Relaxation of a shock in a biased exclusion process with up to 2 particles a site

A particle hops from a site with a to a neighbour with b at rate u(a)v(b) times 16/17 to the right and 1/17 to the left, where u(1…2) = 1, 1 and v(0…1) = 3, 1. Detailed balance makes minus the generator similar to a symmetric H = Σhᵢ on the infinite chain. Bound Δ, the infimum of its positive spectrum over finite changes to the empty chain, the full chain and the kink that is empty on the left and full on the right.

All bounds are rounded outwards (lower ones down, upper ones up). The percentage width comes from the printed bounds, as does the percentage after “more than”, which is rounded up.

By occupations, minus the generator has these nonzero blocks on one bond:
01 10: [[3,−3], [−48,48]]/17, eigenvalues 0, 3
02 11 20: [[3,−3,0], [−16,17,−1], [0,−48,48]]/17, characteristic polynomial x(289x² − 1156x + 915), eigenvalues 0, (34 − √241)/17, (34 + √241)/17
12 21: [[1,−1], [−16,16]]/17, eigenvalues 0, 1
The largest eigenvalue of any block is at most 3. The slowest blocks on two bonds are
012 021 102 111 120 201 210: [[4,−1,−3,0,0,0,0], [−16,19,0,−3,0,0,0], [−48,0,51,−3,0,0,0], [0,−16,−16,34,−1,−1,0], [0,0,0,−48,49,0,−1], [0,0,0,−48,0,51,−3], [0,0,0,0,−16,−48,64]]/17, eigenvalues 0, 0.990, 1.77, 2.70, 2.94, …
022 112 121 202 211 220: [[3,−3,0,0,0,0], [−16,18,−1,−1,0,0], [0,−16,17,0,−1,0], [0,−48,0,51,−3,0], [0,0,−16,−16,33,−1], [0,0,0,0,−48,48]]/17, characteristic polynomial x(289x² − 1445x + 1638)(289x³ − 1445x² + 2055x − 867), eigenvalues 0, 0.799, 1.29, (85 − √673)/34, 2.91, …
122 212 221: [[1,−1,0], [−16,17,−1], [0,−16,16]]/17, eigenvalues 0, 13/17, 21/17

Upper bounds. A lone particle or hole has the band w(1 − (8/17)cos k), with w = 3 or 1, so Δ ≤ 9/17. A kink's sector has exactly one zero mode, so by min–max the second level of any truncation is at least Δ. The configurations …00122…, …001022…, …002122…, …0010022…, …0011122…, …0022122… give [[4,−3,−1,0,0,0], [−48,54,0,−3,−3,0], [−16,0,20,0,−3,−1], [0,−48,0,54,0,0], [0,−16,−16,0,38,0], [0,0,−16,0,0,20]]/17, whose lowest level is about 0.00468 and whose second is at most 0.916. A droplet, a few particles in the empty chain or holes in the full one, has no zero mode, so its first level counts. It is taken up to translation, at k = 0. Keeping more and more configurations:
sector of | configurations kept | Δ ≤ | seconds, including any abandoned larger truncations
…0022… | 5, 19, 147 | 0.957, 0.675, 0.568 | 0.9
…00122… | 6, 22, 164 | 0.916, 0.671, 0.568 | 0.7
…00200… | 3, 5, 9, 15, 31 | 2.38, 2.34, 2.34, 2.34, 2.34 | 0.02
…002100… | 8, 19, 53, 134, 526 | 2.64, 2.62, 2.62, 2.62, 2.62 | 1
…22022… | 3, 5, 9, 15, 31 | 1.30, 1.16, 1.10, 1.08, 1.07 | 0.04
…220122… | 8, 19, 53, 134, 526 | 1.94, 1.78, 1.68, 1.64, 1.61 | 1

Lower bounds. Let εₘ be the least nonzero level of m consecutive terms with open ends. Terms more than 1 apart commute, so their products are ≥ 0, and ‖h‖ ≤ 3. Squaring the block and adding its translates, as Knabe did, then gives Δ ≥ (mεₘ − 3)/(m − 1). Gosset and Mozgunov's weights j(m + 1 − j) on the terms give (28/27)(ε₆ − 9/28) at m = 6. More flexibly, a semidefinite program makes Σᵢⱼhᵢhⱼ/(m − |i − j|) − γΣhᵢ/m + Y⊗1 − 1⊗Y ≥ 0 on the block, where Y acts on the excited states of m − 1 terms, within each class of strings that they connect. Over all translates Y cancels and only distant products are missing, so H² ≥ γH and Δ ≥ γ.
m | largest matrix | εₘ ≥ | particles in it | Knabe | Gosset–Mozgunov | unknowns in Y | γ | seconds
2 | 7 | 13/17 | 5 | none | none | 5 | 0.529411 | 0.03
3 | 19 | 0.6672 | 7 | none | none | – | not run | <0.01
4 | 51 | 0.6192 | 9 | none | 4/175 | – | not run | 0.01
5 | 141 | 0.5924 | 11 | none | 0.179 | – | not run | 0.05
6 | 393 | 0.5760 | 13 | 0.0912 | 0.264 | – | not run | 0.5

At m = 2, setting Y = 0 costs under 0.1% of γ.

So 0.529411 ≤ Δ ≤ 9/17, a width of under 0.001% of the upper bound. No kink or droplet has a positive level more than 0.00015% below the lower of the lone particle's and hole's bands.